Choosing moments to bound the energy of an acyclic C₁₁H₁₃ cation in the extended Hubbard model

The neutral parent is C₁₁H₁₃, with the SMILES [CH2]C(=C)C(=C)C(=C)C(=C)C=C. Its 11 carbons, numbered in that order, have one π orbital each, and the 10 bonds are 1–2–3, 4–5, 6–7, 8–9, 10–11, 2–4, 4–6, 6–8 and 8–10. The Hamiltonian is H = −t Σ hᵢⱼ + U Σ nᵢ↑nᵢ↓ + V Σ (nᵢ − 1)(nⱼ − 1), where hᵢⱼ = Σσ (c†ᵢσ cⱼσ + h.c.) hops along a bond. Here t = 1, U = 4 and V = 1 on the bonds, so energies are in units of t.

E₀ is the lowest energy of this finite lattice model with 10 π electrons. Which of nine families of constraints raise a lower bound on it most cheaply?

Bounds are rounded outwards (lower ones down, upper ones up), and in the table of candidates, shares between 1.5% and 2% are rounded down. Unless stated otherwise, gaps and percentages come from the printed numbers.

The Hückel levels are ±2.2318, ±1.7441, ±1.1375, ±0.6804, ±0.4695 and 0, so 10 free electrons close a shell below a gap of 0.4695, at a total of −12.53. With the interaction, the best determinant found, which breaks spin symmetry with |n↑ − n↓| up to 0.80, gives E₀ ≤ −6.512, and a Lanczos vector of spin 1 over 213,444 determinants gives E₀ ≤ −7.561. Their difference, 1.049, serves as the correlation energy.

A ground state makes the matrix ⟨A†B⟩ positive semidefinite for A, B in any list of operators, and has ⟨A†(Σnᵢ − 10)⟩ = 0, so the least ⟨H⟩ under these conditions is a lower bound. The first list has 1, cᵢσ, nᵢ, nᵢ↑nᵢ↓, cᵢ↑cᵢ↓, the spins Sᵢ and their adjoints. Averaging over spin rotations and the symmetry (1↔3) leaves 341 unknown moments, and the bound is −12.928. No state has the optimal moments found. They make atom 11 empty, single and double with probabilities p₀ = 0.009, p₁ = 0.991 and p₂ = 0.000, for which Cauchy–Schwarz limits |⟨h₁₀,₁₁⟩| to √(8p₁)(√p₀ + √p₂) = 0.27, yet they have 1.75.

At atom 2 the equations of motion are
  [c₂↑, H] = −c₁↑ − c₃↑ − c₄↑ + 4n₂↓c₂↑ + φc₂↑,
  [n₂↓c₂↑, H] = 4n₂↓c₂↑ + φn₂↓c₂↑ − (n₂↓c₁↑ − S⁻₂c₁↓ + c†₁↓c₂↑c₂↓) − (n₂↓c₃↑ − S⁻₂c₃↓ + c†₃↓c₂↑c₂↓) − (n₂↓c₄↑ − S⁻₂c₄↓ + c†₄↓c₂↑c₂↓),
where φ = (n₁ − 1) + (n₃ − 1) + (n₄ − 1) is the potential of the other atoms.
They suggest some of these nine candidates, each taken together with adjoints, spin-rotated images and i ↔ j:
- Hubbard operators: nᵢ↓cᵢ↑ on the 11 atoms
- bond hops: c†ᵢσ cⱼσ′ on the 10 bonds
- spin-dressed electrons: Sᶻᵢcⱼ↑ + S⁻ᵢcⱼ↓ on the 10 bonds
- charge-dressed electrons: nᵢcⱼ↑ on the 10 bonds
- exchange operators: Sᵢ·Sⱼ on the 10 bonds
- spin twists: Sᵢ×Sⱼ on the 10 bonds
- distant spin dressings: Sᶻᵢcₖ↑ + S⁻ᵢcₖ↓ on the 13 pairs i, k two bonds apart
- distant pair dressings: c†ₖ↓cᵢ↑cᵢ↓ on the 13 pairs i, k two bonds apart
- three-site density matrices: ρ ⪰ 0 on the 13 connected triples

Each round tries every candidate left. The table gives the share of the remaining gap that it closes, and in brackets the moments that it adds. Of those that close at least 2% and a third of the round's largest share, the best per added moment is kept. A row ends when its family is kept. We stop after six rounds. Figures for sets whose bounds aren't printed use unrounded values.

candidate | round 1 | round 2 | round 3 | round 4 | round 5 | round 6
Hubbard operators | 49% (137)
bond hops | 74% (373) | 54% (355)
spin-dressed electrons | 0% (309) | 17% (428) | 19% (393)
charge-dressed electrons | 41% (309) | 57% (428) | 11% (393) | 32% (604) | 27% (500)
exchange operators | 0% (183) | 0% (183) | 1% (256) | 5% (233) | 1.5% (175) | 1% (175)
spin twists | 0% (37) | 0% (37) | 4% (110) | 1% (87) | <0.1% (75) | 0% (75)
distant spin dressings | 0% (451) | 13% (582) | 12% (535) | 9% (839) | 9% (816) | 11% (1086)
distant pair dressings | 1.9% (421) | 17% (585) | 1.8% (585) | 4% (877) | 4% (808) | 7% (1078)
three-site density matrices | 67% (852) | 59% (790) | 33% (685) | 44% (592)

round | added | moments | largest block | seconds for the kept set | E₀ ≥ | gap/correlation energy
1 | Hubbard operators | 478 | 20 | 0.1 | −10.285 | 260%
2 | bond hops | 833 | 38 | 0.4 | −8.810 | 119%
3 | spin-dressed electrons | 1226 | 38 | 0.9 | −8.572 | 96%
4 | three-site density matrices | 1818 | 38 | 2.8 | −8.128 | 54%
5 | charge-dressed electrons | 2318 | 56 | 5.0 | −7.977 | 40%
6 | distant spin dressings | 3404 | 79 | 13 | −7.932 | 35%

The spin-dressed electrons work together with the Hubbard operators: they raise the bound by under 0.001 in round 1, but by 0.467 in round 2. Once the bond hops are in, the gain from charge-dressed electrons falls from 1.546 to 0.133. Leaving one family out of the final set multiplies its gap by 1.46 (Hubbard operators), 1.03 (bond hops), 1.56 (spin-dressed electrons), 1.49 (three-site density matrices), 1.39 (charge-dressed electrons) and 1.12 (distant spin dressings).

Here are some uncertified moments of the optima found, beside the symmetry-averaged trial state's. Some spin correlations are left out.

moment | round 1 | round 2 | round 6 | trial state
⟨n₁⟩ | 0.902 | 0.898 | 0.899 | 0.967
⟨n₂⟩ | 0.922 | 0.910 | 0.938 | 0.980
⟨n₄⟩ | 0.927 | 0.928 | 0.908 | 0.896
⟨n₅⟩ | 0.895 | 0.894 | 0.884 | 0.853
⟨n₆⟩ | 0.915 | 0.918 | 0.900 | 0.852
⟨n₇⟩ | 0.893 | 0.896 | 0.875 | 0.818
⟨n₈⟩ | 0.929 | 0.919 | 0.914 | 0.900
⟨n₁↑n₁↓⟩ | 0.031 | 0.037 | 0.047 | 0.061
⟨n₂↑n₂↓⟩ | 0.163 | 0.123 | 0.141 | 0.147
⟨n₄↑n₄↓⟩ | 0.146 | 0.117 | 0.129 | 0.129
⟨n₅↑n₅↓⟩ | 0.062 | 0.048 | 0.051 | 0.052
⟨n₆↑n₆↓⟩ | 0.151 | 0.117 | 0.128 | 0.121
⟨n₇↑n₇↓⟩ | 0.043 | 0.046 | 0.046 | 0.036
⟨n₈↑n₈↓⟩ | 0.151 | 0.116 | 0.130 | 0.130
⟨h₁₂⟩ | 1.212 | 1.145 | 1.074 | 1.080
⟨h₂₄⟩ | 0.774 | 0.801 | 0.799 | 0.690
⟨h₄₅⟩ | 1.406 | 1.292 | 1.251 | 1.270
⟨h₄₆⟩ | 0.873 | 0.869 | 0.825 | 0.836
⟨h₆₇⟩ | 1.341 | 1.265 | 1.216 | 1.160
⟨h₆₈⟩ | 0.832 | 0.852 | 0.847 | 0.830
⟨h₈₉⟩ | 1.355 | 1.248 | 1.228 | 1.247
⟨S₁·S₂⟩ | – | – | −0.261 | −0.300
⟨S₂·S₄⟩ | – | – | −0.102 | −0.085
⟨S₄·S₅⟩ | – | – | −0.332 | −0.327
⟨S₄·S₆⟩ | – | – | −0.105 | −0.098
⟨S₆·S₇⟩ | – | – | −0.313 | −0.253
⟨S₆·S₈⟩ | – | – | −0.112 | −0.097

With the multipliers checked in interval arithmetic, the families kept give −7.932 ≤ E₀ ≤ −7.561. For other values of V, here is the bracket with the first list and Hubbard operators, and the share of it that one more family closes.

V | 0 | 0.5 | 2 | 4
E₀ ≤ | −6.651 | −7.060 | −9.091 | −22.262
E₀ ≥ | −7.914 | −8.981 | −14.046 | −25.933
bond hops | 9% | 38% | 70% | 84%
spin-dressed electrons | 49% | 29% | 10% | 6%
charge-dressed electrons | 17% | 43% | 67% | 91%
exchange operators | 0% | 0% | 0% | 0%
spin twists | 0% | 0% | 0% | 0%
distant spin dressings | 34% | 20% | 4% | 0.4%
distant pair dressings | 6% | 16% | 15% | 10%
three-site density matrices | 43% | 57% | 59% | 82%